Casimir bounds for Fe₈ as a sulfide-bridged singly bridged double cubane

All 8 sites are Fe³⁺ (s = 5/2). H = Σ J Sᵢ·Sⱼ over 13 bonds (model values, cm⁻¹):
J = 400 on 1–4, 2–4, 3–4, 5–6, 5–7, 5–8
J = 200 on 1–2, 1–3, 2–3, 4–5, 6–7, 6–8, 7–8
Bound E₀, the lowest of its 1,679,616 energies, by splitting H into solvable pieces.

Bounds are rounded outwards (lower ones down, upper ones up). Gaps, the slack and its shares come from the printed numbers.

If H is a sum of pieces, E₀ is at least the sum of their lowest eigenvalues. S(A) sums the spins on the sites A, so S(A)² = Σ s(s+1) + 2Σ Sᵢ·Sⱼ. Two such spins of sizes a and b, coupled to c (written a ⊗ b → c), have S(A)·S(B) = [c(c+1) − a(a+1) − b(b+1)]/2. Images are under the 72 symmetries generated by (2 3), (7 8), (6 7), (1 2) and (1 6)(2 7)(3 8)(4 5).

Minimizing each bond, E₀ ≥ −7×200×(5/2)×(5/2 + 1) − 6×400×(5/2)×(5/2 + 1) = −33250. That would need S₄·S(1,2,3,5) = −4×8.75 = −35, below its minimum −27.5.

A star is a site with some of its neighbours. A linear program shares the couplings among stars:
  100 S₄·S(1,2,3,5) ≥ −100×(5/2)×(10 + 1) = −2750; likewise S₅·S(4,6,7,8)
  100 S₁·S(2,3,4) ≥ −100×(5/2)×(15/2 + 1) = −2125; likewise S₂·S(1,3,4), S₃·S(1,2,4), S₆·S(5,7,8), S₇·S(5,6,8) and S₈·S(5,6,7)
  200 S₄·S(1,2,3) ≥ −200×(5/2)×(15/2 + 1) = −4250; likewise S₅·S(6,7,8)
Pairs in several pieces get their full J: 2×100 = 200 on 1–2, 4–5; 200 + 2×100 = 400 on 1–4 (and pairs equivalent by symmetry). So E₀ ≥ −2×2750 − 6×2125 − 2×4250 = −26750. No weights do better: ⟨Sᵢ·Sⱼ⟩ = −85/12 on 1–2, 1–3, 1–4, 2–3, 2–4, 3–4, 5–6, 5–7, 5–8, 6–7, 6–8, 7–8; −6.25 on 4–5 obeys all such inequalities at this energy. But it makes S(1,2,3,4)² = 35 + 2×(−6×85/12) = −50, below its minimum 0.

Adding triangles and tetrahedra:
  100 S₄·S(1,2,3,5) ≥ −100×(5/2)×(10 + 1) = −2750; likewise S₅·S(4,6,7,8)
  50 S(1,2,3,4)² ≥ 0; likewise S(5,6,7,8)²
  50 S(1,2,4)² ≥ 50×(1/2)×(3/2) = 37.5; likewise S(1,3,4)², S(2,3,4)², S(5,6,7)², S(5,6,8)² and S(5,7,8)²
Pairs in several pieces get their full J: 2×100 = 200 on 1–2, 4–5; 4×100 = 400 on 1–4 (and pairs equivalent by symmetry). Subtract the squares' s(s+1) terms, 1300×8.75 = 11375. So E₀ ≥ −2×2750 + 6×37.5 − 11375 = −16650. Bicliques such as S(1,2)·S(3,4) gain nothing.

S(A)², S(B)² and S(A)·S(B) commute, so mixed pieces are solvable too, bonded or not:
  100 S₄·S(1,2,3,5) + 16 S(1,2,3,5)² is least at 5/2 ⊗ 7 → 9/2: 100×(−20) + 16×56 = −1104 [2 images]
  300 S₄·S(1,2,3) + 76 S(1,2,3)² is least at 5/2 ⊗ 9/2 → 2: 300×(−13.75) + 76×24.75 = −2244 [2 images]
  −32 S₄·S(6,7,8) + 8 S(6,7,8)² is least at 5/2 ⊗ 9/2 → 7: −32×11.25 + 8×24.75 = −162 [2 images]
Pairs in several pieces get their full J: 152 + 32 + 16 = 200 on 1–2; 300 + 100 = 400 on 1–4; 32 − 32 = 0 on 1–5; 2×100 = 200 on 4–5 (and pairs equivalent by symmetry). Subtract the squares' s(s+1) terms, 632×8.75 = 5530. So E₀ ≥ −2×1104 − 2×2244 − 2×162 − 5530 = −12550.

Any state's mean energy bounds E₀ from above. A collinear state with 2, 3, 5 down frustrates 1–4, 2–3, 6–7, 6–8, 7–8 and gives −5×2500 − 3×1250 + 4×1250 + 2500 = −8750. In a coupled state Sᵢ acts as gᵢS(A) (projection theorem), with g = 1 at first. Joining A to B adds the energy K times the product S(A)·S(B), where K = Σ J gᵢgⱼ over the bonds between them:
  Align S(1,3) to 5: g = 1/2, inner bonds 200×6.25 = 1250.
  Align S(7,8) to 5: g = 1/2, inner bonds 200×6.25 = 1250.
  S(1,3) with S₂, 5 ⊗ 5/2 → 9/2: product (24.75 − 30 − 8.75)/2 = −7, K = 2×200×(1/2) = 200, energy −1400; g scales by (30 − 7)/24.75 = 92/99 and 7/99.
  S(1,2,3) with S₄, 9/2 ⊗ 5/2 → 2: product (6 − 24.75 − 8.75)/2 = −13.75, K = 2×400×(46/99) + 400×(7/99) = 400, energy −5500; g scales by (24.75 − 13.75)/6 = 11/6 and −5/6.
  S(1,2,3,4) with S₅, 2 ⊗ 5/2 → 9/2: product (24.75 − 6 − 8.75)/2 = 5, K = 200×(−5/6) = −500/3, energy −2500/3; g scales by (6 + 5)/24.75 = 4/9 and 5/9.
  S(1…5) with S₆, 9/2 ⊗ 5/2 → 5: product (30 − 24.75 − 8.75)/2 = −1.75, K = 400×(5/9) = 2000/9, energy −3500/9; g scales by (24.75 − 1.75)/30 = 23/30 and 7/30.
  S(1…6) with S(7,8), 5 ⊗ 5 → 0: product (0 − 30 − 30)/2 = −30, K = 2×400×(23/54)×(1/2) + 2×200×(7/30)×(1/2) = 5860/27, energy −58600/9.
So E₀ ≤ 2×1250 − 1400 − 5500 − 2500/3 − 3500/9 − 58600/9 = −36400/3, with S = 0.

method | certified E₀ | relative gap to −12319.3
13 bonds | ≥ −33250 | 170%
+ 46 stars | ≥ −26750 | 117%
+ 10 triangles and tetrahedra | ≥ −16650 | 35%
+ 6 bicliques | ≥ −16650 | 35%
6 pieces as above | ≥ −12550 | 1.9%
SDP, ⟨O†O⟩ ≥ 0 for O linear in the spins (5 moments, <0.1 s) | ≥ −14001 | 14%
SDP, O quadratic (37 moments, <0.1 s) | ≥ −12325.7 | 0.052%
collinear | ≤ −8750 | 29%
coupled | ≤ −12133 | 1.5%
matrix-product state (13 multiplets kept, S = 0, 0.8 s) | ≤ −12319.3 | 0

Uncertified ⟨Sᵢ·Sⱼ⟩, averaged over images, in the matrix-product state (coupled state in brackets): −0.25 (−0.25) on 1–2, −4.53 (−4.58) on 1–4, −5.78 (−4.17) on 4–5. The last split's slack, −12319.3 + 12550 = 230.7, divides among its pieces by how far their means in that state (from unrounded correlations) exceed their minima:
piece | mean | minimum | share with images
300 S₄·S(1,2,3) + 76 S(1,2,3)² | −2192.7 | −2244 | 44%
100 S₄·S(1,2,3,5) + 16 S(1,2,3,5)² | −1060.4 | −1104 | 38%
−32 S₄·S(6,7,8) + 8 S(6,7,8)² | −141.5 | −162 | 18%